Frustrating spins 1/2 on a polyhedron of 10 triangles and 4 quadrilaterals

All 11 sites have spin s = 1/2. H = Σ J Sᵢ·Sⱼ over 23 bonds:
J = 1 on 1–4, 1–6, 2–4, 2–6, 3–4, 3–6, 4–5, 4–9, 5–6, 6–7, 7–11, 8–11, 9–11, 10–11
J = x on 1–2, 1–10, 2–3, 3–5, 5–8, 7–8, 7–10, 8–9, 9–10
As x rises from 0, bound the first point x* at which the ground state's total spin changes.

Bounds are rounded outwards (lower ones down, upper ones up), and the intercepts and slopes of the states' lines are rounded up. Percentages come from the printed bounds.

Write H = A + xB. For x ≤ 0, Lieb–Mattis applies to the sublattices {1,2,3,5,7,8,9,10} and {4,6,11}, of spins 8×1/2 = 4 and 3×1/2 = 3/2, so S = 5/2. Let E be the lowest energy with S = 5/2, and F that of the other 5 sectors. Certified diagonalization (<0.1 s) gives, at x = 0:
S | multiplets | energy ≥ | slope ⟨B⟩ ≤
1/2 | 132 | −4.310 | 0.398
3/2 | 165 | −4.657 | 0.767
5/2 | 110 | −4.926 | 2.100
7/2 | 44 | −2.650 | 2.136
9/2 | 10 | 0.058 | 2.169
11/2 | 1 | 3.499 | 2.251

Split B into solvable pieces, with S(…) summing spins:
  S₈·S(5,7,9) ≥ −(1/2)×(3/2 + 1) = −1.25; likewise S₁₀·S(1,7,9)
  0.5 S₂·S(1,3) ≥ −0.5×(1/2)×(1 + 1) = −0.5; likewise S₃·S(2,5)
  0.5 S₁·S₂ ≥ −0.5×(1/2)×(1/2 + 1) = −0.375; likewise S₃·S₅
Pairs in several pieces get their full J: 2×0.5 = 1 on 1–2, 2–3 (and pairs equivalent by symmetry). So B ≥ −2×1.25 − 2×0.5 − 2×0.375 = −4.25. By Weyl, F ≥ −4.657 − 4.25x while E's state at x = 0 gives E ≤ −4.925 + 2.1x, so x* ≥ 0.268/6.35 ≥ 0.0422.

E and F are concave, so they lie above their chords and below their states' lines ⟨A⟩ + x⟨B⟩. The spin holds while one of E's lines is under F's chords, and has changed once one of F's lines is under E's chords. A coarse scan first finds the spin changed at x = 0.5, so start there.
x = 0.5: E ≥ −3.91 with line −4.867 + 1.915x, and F ≥ −4.672 (S = 1/2) with line −3.986 − 1.369x.
  −4.925 + 2.1x minus F's chord is −0.268 at 0 and 0.797 at 0.5, so x* ≥ 0.5×0.268/1.065 ≥ 0.125.
  S = 3/2's line from x = 0, −4.656 + 0.767x, minus E's chord is 0.27 at 0 and −0.3625 at 0.5, so x* ≤ 0.5×0.27/0.6325 ≤ 0.214.
x = 0.15: E ≥ −4.613 with line −4.922 + 2.07x, and F ≥ −4.582 (S = 3/2) with line −4.618 + 0.246x.
  [0, 0.15] is safe: at worst, at 0.15, −4.611 < −4.582.
  −4.922 + 2.07x minus F's chord is −0.0295 at 0.15 and 0.785 at 0.5, so x* ≥ 0.15 + 0.35×0.0295/0.8145 ≥ 0.1626.
  −4.618 + 0.246x minus E's chord is 0.0319 at 0.15 and −0.585 at 0.5, so x* ≤ 0.15 + 0.35×0.0319/0.6169 ≤ 0.1681.
x = 0.17: E ≥ −4.5711 with line −4.922 + 2.0646x, and F ≥ −4.5775 (S = 3/2) with line −4.6091 + 0.187x.
  −4.922 + 2.0646x minus F's chord is −0.03031 at 0.15 and 0.006482 at 0.17, so x* ≥ 0.15 + 0.02×0.03031/0.036792 ≥ 0.1664.
  −4.6091 + 0.187x minus E's chord is 0.03195 at 0.15 and −0.00621 at 0.17, so x* ≤ 0.15 + 0.02×0.03195/0.03816 ≤ 0.1668.

So 0.1664 ≤ x* ≤ 0.1668. The width is 0.24% of the lower end, and Weyl's bound reached 25% of that end. To first order in x, S = 3/2 would cross at (−4.657 + 4.926)/(2.1 − 0.767) ≈ 0.202. Classical spins start to cant near 0.151. Further diagonalization finds a ground state with S = 3/2 at x = 0.168; S = 1/2 at x = 0.5, 1, 1.5, 2, 3, 5 and 10.